Bounds without integrals for a particle on the 3-sphere

(a) A particle on the unit 3-sphere has H = −∇² + V with V = −2 cos θ (ħ²/2m = 1), where θ is the angle from a pole. E₀ is its lowest energy. Enclose E₀ between the extremes of local energies.
(b) As in (a), with V = −6 cos θ.
(c) As in (a), with V = −10 cos θ.

Bounds are rounded outwards (lower ones down, upper ones up). Gaps and percentages come from the rounded numbers as printed.

(a) The ground state has no node, so work among functions of θ alone. Here ∇²ψ = ψ″ + 2ψ′ cot θ, with weight sin²θ. With c = cos θ ∈ [−1, 1], V = −2c.

The positive function φ = exp(−∫W dθ) has the local energy U = Hφ/φ = V + div W − W², where div W = W′ + 2W cot θ. Barta's inequality gives E₀ ≥ inf U. If φ has finite energy, its energy is an average of U, so E₀ ≤ sup U too.

With W = (bc + a) sin θ, U = b²c⁴ + 2abc³ + (a² − b² + 4b)c² + (−2ab + 3a − 2)c − a² − b, and inf U is largest near a = 0.632 and b = −0.0738. For W = (19/30 − 11c/150) sin θ,
  div W = −22c²/75 + 19c/10 + 11/150 and W² = −121c⁴/22500 + 209c³/2250 − 742c²/1875 − 209c/2250 + 361/900
  U = 121c⁴/22500 − 209c³/2250 + 64c²/625 − 8c/1125 − 59/180
  U + 33/100 = (32/5625)(c − 5/8)² + c²(1 − c)(1969/22500 − 121c/22500) + 23c²/2500 ≥ 0
so E₀ ≥ −33/100 = −0.33.

The same form can make sup U small instead. For W = (33/50 − 11c/100) sin θ,
  div W = −11c²/25 + 99c/50 + 11/100 and W² = −121c⁴/10000 + 363c³/2500 − 847c²/2000 − 363c/2500 + 1089/2500
  U = 121c⁴/10000 − 363c³/2500 − 33c²/2000 + 313c/2500 − 407/1250
  −7/25 − U = (c − 1/2)²[(c + 1)(363/2500 − 121c/10000) + 297/40000] + (1191/160000 − 117c/20000) ≥ 0
so E₀ ≤ −7/25 = −0.28. Here φ is smooth and bounded.

So −0.330 ≤ E₀ ≤ −0.280, a gap of 3.0% of the zero-point energy (1.69). Numerically (uncertified) E₀ ≈ −0.3133. On the same scale the lower bound misses it by 0.99%, and the upper by 2.0%.

(b) With c = cos θ ∈ [−1, 1], V = −6c.

With W = (bc + a) sin θ, U = b²c⁴ + 2abc³ + (a² − b² + 4b)c² + (−2ab + 3a − 6)c − a² − b, and inf U is largest near a = 1.53 and b = −0.260. For W = (61/40 − c/4) sin θ,
  div W = −c² + 183c/40 + 1/4 and W² = −c⁴/16 + 61c³/80 − 3621c²/1600 − 61c/80 + 3721/1600
  U = c⁴/16 − 61c³/80 + 2021c²/1600 − 53c/80 − 3321/1600
  U + 35/16 = (c − 2/5)²[(1 − c)(13/20 − c/16) + 53/1600] + (103/40000 − c/500) ≥ 0
so E₀ ≥ −35/16 > −2.19.

The same form can make sup U small instead. For W = (15/8 − 3c/4) sin θ,
  div W = −3c² + 45c/8 + 3/4 and W² = −9c⁴/16 + 45c³/16 − 189c²/64 − 45c/16 + 225/64
  U = 9c⁴/16 − 45c³/16 − 3c²/64 + 39c/16 − 177/64
  −11/6 − U = (c − 7/12)²[(c + 1)(87/32 − 9c/16) + 1/256] + (1/32)(c + 1/12)² + 23/4096 ≥ 0
so E₀ ≤ −11/6 < −1.83. Here φ is smooth and bounded.

So −2.19 ≤ E₀ ≤ −1.83, a gap of 9.3% of the zero-point energy (3.86). Numerically (uncertified) E₀ ≈ −2.141. On the same scale the lower bound misses it by 1.3%, and the upper by 8.1%.

(c) With c = cos θ ∈ [−1, 1], V = −10c.

With W = (bc + a) sin θ, U = b²c⁴ + 2abc³ + (a² − b² + 4b)c² + (−2ab + 3a − 10)c − a² − b, and inf U is largest near a = 2.17 and b = −0.394. For W = (11/5 − 17c/40) sin θ,
  div W = −17c²/10 + 33c/5 + 17/40 and W² = −289c⁴/1600 + 187c³/100 − 1491c²/320 − 187c/100 + 121/25
  U = 289c⁴/1600 − 187c³/100 + 947c²/320 − 153c/100 − 883/200
  U + 187/40 = (1 − c)[(c − 2/5)²(12359/8000 − 289c/1600) + (641/50000 − 13c/2500)] ≥ 0
so E₀ ≥ −187/40 > −4.68.

The same form can make sup U small instead. For W = (10/3 − 5c/3) sin θ,
  div W = −20c²/3 + 10c + 5/3 and W² = −25c⁴/9 + 100c³/9 − 25c²/3 − 100c/9 + 100/9
  U = 25c⁴/9 − 100c³/9 + 5c²/3 + 100c/9 − 85/9
  −31/8 − U = (c − 3/4)²[(c + 1)(175/18 − 25c/9) + 35/304] + (325/684)(c − 11/40)² ≥ 0
so E₀ ≤ −31/8 < −3.87. Here φ is smooth and bounded.

So −4.68 ≤ E₀ ≤ −3.87, a gap of 15% of the zero-point energy (5.38). Numerically (uncertified) E₀ ≈ −4.623. On the same scale the lower bound misses it by 1.1%, and the upper by 14%.